Choosing moments to bound the energy of a seven-site cluster with 12 bonds in the Hubbard model

The seven sites have one orbital each, and the 12 bonds are 1–2–3–4–5, 1–3, 1–4, 2–4, 2–5, 2–7, 3–5, 3–7 and 4–6. The Hamiltonian is H = −t Σ hᵢⱼ + U Σ nᵢ↑nᵢ↓, where hᵢⱼ = Σσ (c†ᵢσ cⱼσ + h.c.) hops along a bond. Here t = 1 and U = 3, so energies are in units of t.

E₀ is the lowest energy of this finite lattice model with six electrons. Which of 11 families of constraints raise a lower bound on it most cheaply?

Bounds are rounded outwards (lower ones down, upper ones up), and in the table of candidates, shares between 1.5% and 2% are rounded down. Unless stated otherwise, gaps and percentages come from the printed numbers.

The one-electron levels are −3.946, −0.748, 0 (twice), 1, 1.694 and 2, so six free electrons leave an open shell, with two in the two orbitals at 0, at a total of −9.39. With the interaction, the best determinant found, with Sᶻ = 1, gives E₀ ≤ −6.382, and a Lanczos vector of spin 1 over 1225 determinants gives E₀ ≤ −6.804. Their difference, 0.422, serves as the correlation energy.

A ground state makes the matrix ⟨A†B⟩ positive semidefinite for A, B in any list of operators, and has ⟨A†(Σnᵢ − 6)⟩ = 0, so the least ⟨H⟩ under these conditions is a lower bound. The first list has 1, cᵢσ, nᵢ, nᵢ↑nᵢ↓, cᵢ↑cᵢ↓, the spins Sᵢ and their adjoints. Averaging over spin rotations and the four permutations of the sites that preserve H leaves 92 unknown moments, and the bound is −9.384. No state has the optimal moments found. They make site 6 empty, single and double with probabilities p₀ = 0.000, p₁ = 1.000 and p₂ = 0.000, for which Cauchy–Schwarz limits |⟨h₄₆⟩| to √(8p₁)(√p₀ + √p₂) = 0.00, yet they have 1.36.

At site 1 the equations of motion are
  [c₁↑, H] = −c₂↑ − c₃↑ − c₄↑ + 3n₁↓c₁↑,
  [n₁↓c₁↑, H] = 3n₁↓c₁↑ − (n₁↓c₂↑ − S⁻₁c₂↓ + c†₂↓c₁↑c₁↓) − (n₁↓c₃↑ − S⁻₁c₃↓ + c†₃↓c₁↑c₁↓) − (n₁↓c₄↑ − S⁻₁c₄↓ + c†₄↓c₁↑c₁↓).
They suggest some of these 11 candidates, each taken together with adjoints, spin-rotated images and i ↔ j:
- Hubbard operators: nᵢ↓cᵢ↑ on the 7 sites
- spin-flip hops: c†ᵢ↑cⱼ↓ on the 12 bonds
- singlet pairs: cᵢ↑cⱼ↓ − cᵢ↓cⱼ↑ on the 12 bonds
- spin-dressed electrons: Sᶻᵢcⱼ↑ + S⁻ᵢcⱼ↓ on the 12 bonds
- pair-dressed holes: c†ⱼ↓cᵢ↑cᵢ↓ on the 12 bonds
- electron triples: cᵢ↑cᵢ↓cⱼ↑ on the 12 bonds
- exchange operators: Sᵢ·Sⱼ on the 12 bonds
- distant spin dressings: Sᶻᵢcₖ↑ + S⁻ᵢcₖ↓ on the 8 pairs i, k two bonds apart
- distant charge dressings: nᵢcₖ↑ on the 8 pairs i, k two bonds apart
- two-site density matrices: ρ ⪰ 0 on the 12 bonds
- three-site density matrices: ρ ⪰ 0 on the 21 connected triples

Each round tries every candidate left. The table gives the share of the remaining gap that it closes, and in brackets the moments that it adds. Of those that close at least 2% and a third of the round's largest share, the best per added moment is kept. A row ends when its family is kept. We stop after six rounds. Figures for sets whose bounds aren't printed use unrounded values.

candidate | round 1 | round 2 | round 3 | round 4 | round 5 | round 6
Hubbard operators | 72% (34)
spin-flip hops | <0.1% (83) | 0% (72) | 4% (53) | 0.1% (48) | 0% (18) | <0.1% (16)
singlet pairs | 32% (60) | 1% (49) | 0% (49) | 0% (49) | 12% (15)
spin-dressed electrons | 0% (141) | 54% (153)
pair-dressed holes | 35% (125) | 5% (158) | 16% (203) | 19% (246)
electron triples | 0% (136) | 0% (124) | 1% (109) | 1% (109) | 12% (21) | 6% (21)
exchange operators | 0% (64) | 0% (64) | 0.1% (55) | 1.5% (42) | 1% (42) | 1% (42)
distant spin dressings | 0% (92) | 33% (106) | 60% (177)
distant charge dressings | 1.9% (90) | 11% (104) | 7% (198) | 10% (203) | 15% (278) | 13% (278)
two-site density matrices | 28% (17) | 4% (0) | 1% (0) | 2% (0) | 5% (0) | 5% (0)
three-site density matrices | 54% (581) | 37% (550) | 47% (450) | 23% (430) | 31% (330) | 26% (330)

round | added | moments | largest block | seconds for the kept set | E₀ ≥ | gap/correlation energy
1 | Hubbard operators | 126 | 10 | 0.03 | −7.539 | 174%
2 | spin-dressed electrons | 279 | 21 | 0.1 | −7.139 | 79%
3 | distant spin dressings | 456 | 30 | 0.2 | −6.938 | 32%
4 | pair-dressed holes | 702 | 41 | 0.5 | −6.912 | 26%
5 | singlet pairs | 717 | 41 | 0.5 | −6.899 | 23%
6 | three-site density matrices | 1047 | 41 | 1.2 | −6.874 | 17%

The spin-dressed electrons work together with the Hubbard operators: they raise the bound by under 0.001 in round 1, but by 0.400 in round 2. Once the Hubbard operators are in, the gain from three-site density matrices falls from 1.405 to 0.271. Leaving one family out of the final set multiplies its gap by 3.2 (Hubbard operators), 3.7 (spin-dressed electrons), 1.66 (distant spin dressings), 1.44 (pair-dressed holes), 1.06 (singlet pairs) and 1.36 (three-site density matrices).

Here are some uncertified moments of the optima found, beside the symmetry-averaged trial state's. Spin correlations are left out where the energy needn't fix them yet.

moment | round 1 | round 2 | round 6 | trial state
⟨n₁⟩ | 0.895 | 0.960 | 0.911 | 0.895
⟨n₂⟩ | 0.730 | 0.625 | 0.630 | 0.626
⟨n₄⟩ | 0.868 | 0.888 | 0.926 | 0.941
⟨n₆⟩ | 0.978 | 0.990 | 1.027 | 1.041
⟨n₇⟩ | 0.905 | 0.952 | 0.966 | 0.977
⟨n₁↑n₁↓⟩ | 0.038 | 0.071 | 0.069 | 0.061
⟨n₂↑n₂↓⟩ | 0.051 | 0.055 | 0.057 | 0.059
⟨n₄↑n₄↓⟩ | 0.093 | 0.110 | 0.126 | 0.134
⟨n₆↑n₆↓⟩ | 0.063 | 0.077 | 0.106 | 0.117
⟨n₇↑n₇↓⟩ | 0.047 | 0.089 | 0.112 | 0.124
⟨h₁₂⟩ | 0.628 | 0.567 | 0.572 | 0.570
⟨h₁₄⟩ | 0.712 | 0.701 | 0.708 | 0.696
⟨h₂₃⟩ | 0.887 | 1.186 | 1.182 | 1.203
⟨h₂₄⟩ | 0.469 | 0.484 | 0.370 | 0.348
⟨h₂₇⟩ | 0.858 | 0.871 | 0.907 | 0.918
⟨S₁·S₂⟩ | – | −0.085 | −0.053 | −0.052
⟨S₁·S₄⟩ | – | −0.181 | −0.114 | −0.129
⟨S₂·S₃⟩ | – | −0.181 | −0.179 | −0.182
⟨S₂·S₄⟩ | – | −0.016 | −0.003 | −0.001

The mean occupations per one-electron orbital, each rounded on its own, are:

level | round 1 | round 2 | round 6 | trial state
−3.946 | 1.985 | 1.942 | 1.949 | 1.949
−0.748 | 1.706 | 1.799 | 1.818 | 1.821
0.000 | 0.970 | 1.043 | 0.999 | 0.997
1.000 | 0.286 | 0.032 | 0.039 | 0.024
1.694 | 0.069 | 0.089 | 0.130 | 0.146
2.000 | 0.015 | 0.053 | 0.066 | 0.066

With the multipliers checked in interval arithmetic, the families kept give −6.874 ≤ E₀ ≤ −6.804. For other values of U, here is the bracket with the first list and Hubbard operators, and the share of it that one more family closes.

U | −8 | −2 | 1 | 2 | 4 | 8 | 16
E₀ ≤ | −27.377 | −13.145 | −8.353 | −7.495 | −6.255 | −4.947 | −3.956
E₀ ≥ | −28.253 | −13.490 | −8.603 | −7.991 | −7.214 | −6.381 | −5.482
spin-flip hops | 0% | 0% | 0% | 0% | 0% | 0% | 0%
singlet pairs | 0% | 0% | 0% | 0% | 5% | 10% | 7%
spin-dressed electrons | 16% | 20% | 52% | 52% | 57% | 63% | 64%
pair-dressed holes | 19% | 19% | 6% | 4% | 7% | 11% | 10%
electron triples | 0% | 0% | 0% | 0% | 0% | <0.1% | 3%
exchange operators | 0% | 0% | 0% | 0% | 0% | 0% | 0%
distant spin dressings | 6% | 23% | 50% | 38% | 32% | 34% | 35%
distant charge dressings | 7% | 22% | 16% | 12% | 11% | 12% | 13%
two-site density matrices | 5% | 3% | 0.3% | 1% | 10% | 26% | 38%
three-site density matrices | 53% | 39% | 31% | 32% | 43% | 56% | 68%